Weighted clusters for the spin-1/2 ring-exchange model on a bond-depleted checkerboard lattice, J = (1, 1), K = 0.05

Spins 1/2 sit on an infinite checkerboard lattice with 1/3 of its bonds removed. Its 2D cell has two sites (A1, A2), and A1(0,1) is A1 shifted by (0,1) cells. Each cell's four bonds form two symmetry classes:
class 1, J₁ = 1: A1–A1(0,1), A2–A2(1,0) (making chains)
class 2, J₂ = 1: A1–A2, A1–A2(−1,1) (making chains)
H = Σ J Sᵢ·Sⱼ + K Σ R counts each bond once, with K = 0.05 and ħ = 1. Each cell has a term R on the ring A1–A1(0,1)–A2(0,1)–A2(−1,1). It is the cyclic permutation of the four spins plus its inverse. Bound the ground-state energy per site, e.

Bounds are rounded outwards (lower ones down, upper ones up). Unless stated otherwise, gaps and percentages come from the printed numbers.

Let c₁, c₂ be the means of ⟨S·S⟩ over each class and r that of ⟨R⟩ over the rings. Then e = c₁ + c₂ + 0.025 r. One bond has S·S = −3/4, 1/4 at total spin 0, 1, with levels −0.75, 0.25. R lies between −2 and 2. Term by term, e ≥ −2 × 0.75 − (1/2) × 0.1 = −1.5500.

Any state bounds e from above. These repeat a unit along the given cell vectors, perhaps with commuting or disjoint gates on top, so that interval arithmetic can evaluate them on the infinite lattice.
optimized unit | repeated by | e ≤
four unentangled spins | (1,1) (1,−1) | −0.5 + 10⁻⁶
one 16-site cluster | (2,−2) (1,3) | −0.6065
one 16-site cluster joined by four 4-site gates | (2,−2) (1,3) | −0.6502

For Anderson's cluster bound, spread one cell's total couplings, 2 for c₁, 2 for c₂ and 0.05 for r, over the matching terms in a cluster, to make an operator W. Averaged over its symmetry copies, ⟨W⟩ = 2e in the ground state, so e ≥ λ/2 for its lowest eigenvalue λ. The weights can be tuned, and other terms added with weights that cancel over equivalent places, since neither changes that average. These are six of 43 clusters tried with tuned weights, each the best trade-off of bound and simplicity in its size range, except IV, picked as a weaker contrast:
I, a square with two of its eight neighbours: A1, A2, A2(−1,0), A1(0,−1), A1(−1,0), A2(−1,1)
II, A1 with its four neighbours and two further sites: A1, A2, A2(−1,1), A1(0,1), A1(0,−1), A2(−1,0), A2(0,1)
III, A1 with its four neighbours and six further sites: A1, A2, A2(−1,1), A1(0,1), A1(0,−1), A2(−1,0), A2(0,1), A1(1,−1), A1(−1,1), A2(1,0), A2(−2,1)
IV, a hexagon with six of its ten neighbours: A1, A2, A2(1,0), A1(1,0), A2(0,1), A1(0,1), A1(1,−1), A2(−1,1), A1(1,1), A2(1,1), A1(0,−1), A2(−1,0)
V, A1 with its four neighbours and eight further sites: A1, A2, A2(−1,1), A1(0,1), A1(0,−1), A2(−1,0), A2(0,1), A1(1,−1), A1(−1,1), A2(1,0), A2(−2,1), A1(0,2), A1(0,−2)
VI, a square with its eight neighbours and four further sites: A1, A2, A2(−1,0), A1(0,−1), A1(−1,0), A2(0,−1), A1(1,−1), A2(−1,1), A1(0,1), A2(1,0), A1(0,−2), A2(−2,0), A1(1,0), A2(0,1), A1(−1,−1), A2(−1,−1)

The table has certified lower bounds on e, with the number of free weights in brackets. The gap is from a row's best bound to the best trial state's energy, relative to 0.6565, that state's depth below the infinite-temperature energy 0.00625.
cluster | sites | bonds by class | equal weights | tuned weights | added pair terms | added four-site terms | gap | seconds
I | 6 | 2+4 | −0.8439 | −0.8401 (1) | −0.8358 (3) | none free | 28% | <0.1
II | 7 | 4+4 | −0.8203 | −0.7422 (2) | −0.7420 (3) | none free | 14% | <0.1
III | 11 | 6+6 | −0.7651 | −0.7165 (4) | −0.7027 (16) | −0.7005 (136) | 7.7% | 21
IV | 12 | 8+8 | −0.7659 | −0.7217 (4) | −0.6999 (9) | −0.6992 (57) | 7.5% | 3
V | 13 | 8+6 | −0.7513 | −0.7073 (5) | −0.6872 (23) | not run | 5.6% | 2
VI | 16 | 10+12 | −0.7635 | −0.7051 (6) | −0.6934 (18) | not run | 6.6% | 24
On V, tuned weights close 44% of the gap from −0.7513 and added pair terms 20%.

Number the sites of V from 1 to 13. Each row's terms share its weight evenly.
for | terms | equal weight | mean in a ground state of that W | tuned weight
c₁ | 1–4, 1–5 | 0.5 | −0.267 | 0.94
c₁ | 2–6, 3–7 | 0.5 | −0.271 | 0.48
c₁ | 2–10, 3–11 | 0.5 | −0.364 | 0.41
c₁ | 4–12, 5–13 | 0.5 | −0.442 | 0.17
c₂ | 1–2, 1–3 | 2/3 | −0.302 | 1.34
c₂ | 2–8, 3–9 | 2/3 | −0.481 | 0.43
c₂ | 4–7, 5–6 | 2/3 | −0.474 | 0.23
r | 1–4–7–3, 5–1–2–6 | 0.05 | 0.158 | 0.05
Equal weights let c₂ be −0.481 on 2–8 but −0.302 on the equivalent 1–2. Tuning gives these two terms the weights 0.22 and 0.67, and both means become −0.363 in a mixture of the tuned W's lowest states. For total Sᶻ = 1/2, 3/2, 5/2, 7/2, 9/2, W's lowest levels are −1.4145, −1.4145, −1.4145, −1.2376, −0.9851, and no other sector goes below the least of them. With these rounded weights, interval Cholesky factorization proves W ≥ −1.4146, so e ≥ −0.7073.

That optimum still tells apart operators that the lattice makes equivalent. Added terms equalize the sets (a), (b) and (c) in turn, each the best of up to four tried, using seven of the 18 further free weights.
set | added terms | mean just before its turn | weight
(a) | S·S on 1–12, 1–13 | 0.181 | −0.54
(a) | S·S on 4–5 | 0.225 | 0.29
(a) | S·S on 6–10, 7–11 | 0.243 | 0.25
(b) | S·S on 1–10, 1–11 | 0.199 | −0.21
(b) | S·S on 2–4, 3–5 | 0.204 | 0.04
(b) | S·S on 6–8, 7–9 | 0.239 | 0.16
(b) | S·S on 6–9, 7–8 | 0.213 | −0.09
(b) | S·S on 6–13, 7–12 | 0.234 | 0.1
(c) | S·S on 6–7 | 0.181 | −0.12
(c) | S·S on 8–13, 9–12 | 0.237 | 0.12
The eight earlier weights are now 1, 0.55, 0.41, 0.04, 1.4, 0.44, 0.16, 0.05. With this rounding, W ≥ −1.3861, so e ≥ −0.6931, a gain of 0.0142. With unrounded weights, the three steps bring 71%, 18% and 11% of the gain. The table's −0.6872 comes from a separate certificate, with all 23 free weights tuned to seven decimals.

The best lower bound is the table's entry for V with added pair terms, whose certificate isn't printed. So −0.6872 ≤ e ≤ −0.6502, which is 0.1502 to 0.1872 below the unentangled state's −0.5. Diagonalizing 20 sites with periods (3,−1) (1,3) gives an uncertified −0.6831.
uncertified mean | optimum of cluster V | best trial state | difference × coefficient in e
c₁ | −0.3494 | −0.3265 | 0.0229
c₂ | −0.3430 | −0.3290 | 0.0140
r | 0.2096 | 0.2086 | −0.00003
The last column adds up to 0.0369, which differs from cluster V's gap of 0.0370 owing to rounding.

Retuning cluster V, without added terms, at other values of K gives these bounds, beside its uncertified means:
K | e ≥ | c₁ | c₂ | r
−0.55 | −0.9466 | −0.31 | −0.32 | 1.15
−0.35 | −0.8408 | −0.34 | −0.34 | 0.95
−0.15 | −0.7579 | −0.35 | −0.36 | 0.69
0.25 | −0.7095 | −0.32 | −0.33 | −0.45
0.45 | −0.8295 | −0.25 | −0.27 | −1.37
0.85 | −1.1116 | −0.25 | −0.25 | −1.43
Used as a trial state at another K, the original ground state has energy e + (0.5 r)(K − 0.05), which can't be below that row's bound. Since e ≤ −0.6502, K = 0.25 gives r ≥ (−0.7095 + 0.6502)/0.1 ≥ −0.593 and K = −0.35 gives r ≤ (−0.8408 + 0.6502)/(−0.2) ≤ 0.953.